Bounds on Li₂He⁶⁺ (line with spacings R and 3R/2, R = 1 bohr) carried over from other molecules

Two electrons move in the continuum around fixed nuclei: He, Li(1) and Li(2) lie on a line in that order, with spacings R and 3R/2, where R = 1. In atomic units Ĥ = h₁ + h₂ + 1/r₁₂, with h = −∇²/2 − 2/r_He − 3/r_Li(1) − 3/r_Li(2). Energies omit the nuclear repulsion, 6/1 + 9/1.5 + 6/2.5 = 14.4. The point group is C∞v, of whose rotations about the z axis only multiples of 45° are used to sort the states. How well do certified results for other charges and sizes bound the energy E of its lowest singlet and triplet, with no new integral?

Bounds are rounded outwards (lower ones down, upper ones up), with L/κ and its weighted sum rounded down. Percentages come from the printed numbers.

Let another molecule have the certified lower bound L, and fit on some of these centres when enlarged κ times. Scaling gives κT − ΣZ/r + 1/r₁₂ ≥ L/κ with its charges Z, where T is the kinetic energy. From a library of solved molecules of comparable charge and size, a linear program picks some, with weights w that use no more repulsion than Ĥ has (Σw ≤ 1), and leave a share t = 1 − Σwκ ≥ 0 of T. If charges totalling z are still missing, they and tT are bounded like a hydrogenic atom, which costs z²/t for singlets and 5z²/(8t) for triplets. Then E is at least Σ wL/κ less that cost. Each row names a molecule, its charges and the centres that it is put on, and κ is the first two centres' distance here over that in the molecule (rounded up if irrational).

singlets of diatomics | L | κ | Z at He | Z at Li(1) | Z at Li(2) | L/κ | w
Li₂⁴⁺ (3, 3) on He, Li(1) | −13.512 | 1/1.25 = 0.8 | 3 | 3 | 0 | −16.890 | 0.28
Li₂⁴⁺ (3, 3) on Li(1), Li(2) | −11.539 | 1.5/2 = 0.75 | 0 | 3 | 3 | −15.386 | 0.2
Be₂⁶⁺ (4, 4) on He, Li(1) | −23.854 | 1/1 = 1 | 4 | 4 | 0 | −23.854 | 0.04
B₂⁸⁺ (5, 5) on Li(1), Li(2) | −32.327 | 1.5/1.25 = 1.2 | 0 | 5 | 5 | −26.940 | 0.28
B₂⁸⁺ (5, 5) on He, Li(2) | −29.508 | 2.5/2 = 1.25 | 5 | 0 | 5 | −23.607 | 0.2
weighted sum |  | 1 | 2 | 3 | 3 | −21.0252 | 1

No charge is missing, so E ≥ −21.0252.

singlets of up to three centres | L | κ | Z at He | Z at Li(1) | Z at Li(2) | L/κ | w
He₃⁴⁺ (2, 2, 2) on He, Li(1), Li(2) | −8.655 | 1/1.25 = 0.8 | 2 | 2 | 2 | −10.819 | 0.5
Li₃⁷⁺ (3, 3, 3) on He, Li(1), Li(2) | −20.675 | 1/0.8 = 1.25 | 3 | 3 | 3 | −16.540 | 1/3
C₂¹⁰⁺ (6, 6) on Li(1), Li(2) | −44.857 | 1.5/1.25 = 1.2 | 0 | 6 | 6 | −37.381 | 1/12
C₂¹⁰⁺ (6, 6) on Li(1), Li(2) | −43.354 | 1.5/1.5 = 1 | 0 | 6 | 6 | −43.354 | 1/12
weighted sum |  | 1 | 2 | 3 | 3 | −17.6508 | 1

No charge is missing, so E ≥ −17.6508. From above, the library's best singlet trial function for this shape, that of Li₂H⁵⁺ (1, 3, 3) on He, Li(1), Li(2), with κ = 1, has T ≤ 8.011, 1/r₁₂ ≤ 0.906 and Σ1/r ≥ 1.488 at He, 3.937 at Li(1) and 3.197 at Li(2), so E ≤ 8.011 + (0.906 − 2·1.488 − 3·3.937 − 3·3.197) ≤ −15.461.

triplets of diatomics | L | κ | Z at He | Z at Li(1) | Z at Li(2) | L/κ | w
LiHe³⁺ (3, 2) on Li(1), Li(2) | −8.111 | 1.5/2.5 = 0.6 | 0 | 3 | 2 | −13.519 | 0.264
Li₂⁴⁺ (3, 3) on He, Li(1) | −12.860 | 1/1.25 = 0.8 | 3 | 3 | 0 | −16.075 | 0.2
B₂⁸⁺ (5, 5) on He, Li(2) | −29.508 | 2.5/2 = 1.25 | 5 | 0 | 5 | −23.607 | 0.208
CBe⁸⁺ (6, 4) on Li(1), Li(2) | −33.279 | 1.5/1.25 = 1.2 | 0 | 6 | 4 | −27.733 | 0.268
C₂¹⁰⁺ (6, 6) on He, Li(2) | −43.352 | 2.5/1.5 = 5/3 | 6 | 0 | 6 | −26.012 | 0.06
weighted sum |  | 1 | 2 | 3 | 3 | −20.6875 | 1

No charge is missing, so E ≥ −20.6875.

triplets of up to three centres | L | κ | Z at He | Z at Li(1) | Z at Li(2) | L/κ | w
BeHe₂⁶⁺ (2, 2, 4) on He, Li(1), Li(2) | −16.186 | 1/1 = 1 | 2 | 2 | 4 | −16.186 | 0.5
BeHe₂⁶⁺ (2, 4, 2) on He, Li(1), Li(2) | −16.701 | 1/1 = 1 | 2 | 4 | 2 | −16.701 | 0.5
weighted sum |  | 1 | 2 | 3 | 3 | −16.4435 | 1

No charge is missing, so E ≥ −16.4435. From above, the library's best triplet trial function for this shape, that of Li₂H⁵⁺ (1, 3, 3) on He, Li(1), Li(2), with κ = 1, has T ≤ 9.290, 1/r₁₂ ≤ 0.669 and Σ1/r ≥ 1.437 at He, 3.725 at Li(1) and 3.681 at Li(2), so E ≤ 9.290 + (0.669 − 2·1.437 − 3·3.725 − 3·3.681) ≤ −15.133.

Solving this system directly shows the losses. In brackets is each bound's distance from the direct upper bound, relative to the ionization energy (the ion's ground energy, from a separate trial function, less this level's upper bound: −8.573 + 15.637 = 7.064 for ¹Σ⁺, −8.573 + 15.202 = 6.629 for ³Σ⁺):

spin | direct enclosure | direct, without electron repulsion | carried lower bounds | carried upper bound
singlet | [−15.637605, −15.637102] | −17.158 (22%) | −21.0252 (76%), −17.6508 (29%) | −15.461 (2.5%)
triplet | [−15.2025679, −15.2025085] | −15.874 (10%) | −20.6875 (83%), −16.4435 (19%) | −15.133 (1.0%)